Rydberg blockade on a 16-site patch of the kagome lattice, at detuning Δ = −1

16 atoms sit on a triangular grid of spacing 1 (dots are empty):
   1   .   2   .
 3   4   5   6   7
   .   8   .   9
10  11  12  13  14
  15   .  16   .
A radius of 1.3 blockades 24 pairs: 1–3, 1–4, 2–5, 2–6, 3–4, 4–5, 4–8, 5–6, 5–8, 6–7, 6–9, 7–9, 8–11, 8–12, 9–13, 9–14, 10–11, 10–15, 11–12, 11–15, 12–13, 12–16, 13–14, 13–16. No such pair may be doubly excited. In units of half the Rabi frequency, H = −Σ σˣᵢ − Δk on the allowed configurations, where k counts excited atoms and Δ = −1. Bound the lowest energy E₀.

Bounds, including those on Hψ/ψ, ⟨k⟩ and the cliques' levels, are rounded outwards (lower ones down, upper ones up). Widths come from the printed bounds.

Keeping the blockade only inside the cliques {1,3,4}, {2}, {5,8}, {6,7,9}, {10,11,15}, {12,13,16}, {14} enlarges the space, which can only lower the energy. Each clique is then a superatom whose drive grows as √size, with lowest level −(−1 + √(1 + 4×3))/2 > −1.303, −(−1 + √(1 + 4×2))/2 = −1 and −(−1 + √(1 + 4×1))/2 > −0.619, so E₀ ≥ −4×1.303 − 1 − 2×0.619 = −7.45.

Off-diagonal elements are ≤ 0, so E₀ ≥ min Hψ/ψ for any ψ > 0 (Barta). The N(k) configurations with k excitations leave at most F(k) atoms free to be excited. Take ψ = 0.48ᵏ. Then Hψ/ψ (last column) is lowest for an excited set that leaves the most free:
k | N | such a set | its free atoms | F | −k/0.48 + k − 0.48F ≥
0 | 1 | {} | {1…16} | 16 | −7.68
1 | 16 | {1} | {2,5…16} | 13 | −7.33
2 | 96 | {2,7} | {1,3,4,8,10…16} | 11 | −7.45
3 | 272 | {2,7,14} | {1,3,4,8,10,11,12,15,16} | 9 | −7.57
4 | 376 | {2,7,14,16} | {1,3,4,8,10,11,15} | 7 | −7.7
5 | 236 | {1,2,7,14,16} | {8,10,11,15} | 4 | −7.34
6 | 57 | {1,2,7,8,14,16} | {10,15} | 2 | −7.46
7 | 4 | {1,2,7,8,10,14,16} | {} | 0 | −7.59
So this ψ gives E₀ ≥ −7.70. From above, ψ = 0.4ᵏ weights the rows by N×0.16ᵏ, mostly k = 0 (13.5%), k = 1 (34.6%), k = 2 (33.2%), k = 3 (15.0%) and k = 4 (3.3%). The unrounded weights give ⟨k⟩ ≥ 1.611, so E₀ ≤ −(−1 + 2/0.4)⟨k⟩ ≤ −6.44.

Now let ψ be any function of k. Barta gives E₀ ≥ −7.5 if every ratio r(k) = ψ(k+1)/ψ(k) has F(k)r(k) ≤ 7.5 + k − k/r(k−1). Rounding each down:
  r(0) = 7.5/16 → 0.4687
  r(1) = (7.5 + 1 − 1/0.4687)/13 → 0.4897
  r(2) = (7.5 + 2 − 2/0.4897)/11 → 0.4923
  r(3) = (7.5 + 3 − 3/0.4923)/9 → 0.4895
  r(4) = (7.5 + 4 − 4/0.4895)/7 → 0.4754
  r(5) = (7.5 + 5 − 5/0.4754)/4 → 0.4956
  r(6) = (7.5 + 6 − 6/0.4956)/2 → 0.6967
and finally 7.5 + 7 − 7/0.6967 ≈ 4.5 ≥ 0. This is a tridiagonal eigenproblem with squared off-diagonals (k+1)F(k) = 16, 26, 33, 36, 35, 24, 14. Rayleigh's upper bound replaces F(k) by its mean (k+1)N(k+1)/N(k), giving 16, 2²×96/16 ≈ 24.0, 3²×272/96 ≈ 25.5, 4²×376/272 ≈ 22.1, 5²×236/376 ≈ 15.7, 6²×57/236 ≈ 8.69, 7²×4/57 ≈ 3.44.

Or each excited atom brings its own factor:
atoms | neighbours | factor | true occupation ≈
1, 3, 10, 15 | 1: {3,4} | 0.45 | 0.14
2, 16 | 2: {5,6} | 0.51 | 0.17
7, 14 | 7: {6,9} | 0.54 | 0.17
4, 11 | 4: {1,3,5,8} | 0.37 | 0.07
5, 12 | 5: {2,4,6,8} | 0.41 | 0.08
6, 13 | 6: {2,5,7,9} | 0.35 | 0.06
8 | 8: {4,5,11,12} | 0.5 | 0.11
9 | 9: {6,7,13,14} | 0.37 | 0.07
Of the 1058 configurations, none is worse than the first of these three:
  {1,6,8,10,13} excited, none free: 5 − 2/0.45 − 2/0.35 − 1/0.5 ≥ −7.159
  {4,6,11,13} excited, none free: 4 − 2/0.37 − 2/0.35 ≥ −7.120
  {1,2,7,8,10,13} excited, none free: 6 − 2/0.45 − 1/0.51 − 1/0.54 − 1/0.5 − 1/0.35 ≥ −7.115
So E₀ ≥ −7.159, against −7.70 with one factor.

Barta's and Rayleigh's bounds, each optimized separately, with parameters counted after symmetry and widths relative to the 6.5411 that driving provably gains:
  ψ(k), from the two tridiagonal eigenvalues (7 parameters): [−7.4965, −6.4592], 16%
  a factor per excited atom (8 parameters): [−7.0429, −6.5361], 7.7%
  × a function of k (14 parameters): [−6.7724, −6.5373], 3.6%
  × a factor per free atom (19 parameters, 0.1 s): [−6.5668, −6.5411], 0.39%
  × pair factors at distance 2 in the blockade graph (30 parameters, 0.1 s): [−6.5577, −6.5411], 0.25%
  eigenvector (all 1058 configurations): [−6.5412, −6.5411]

Elsewhere ψ(k) gives [−3.48, −3.32] at Δ = −4, [−10.44, −8.55] at Δ = 0, [−19.37, −16.20] at Δ = 2 and [−140.70, −140.17] at Δ = 20. For large Δ the ends approach −7Δ − 14/Δ and −7Δ − 3.44/Δ.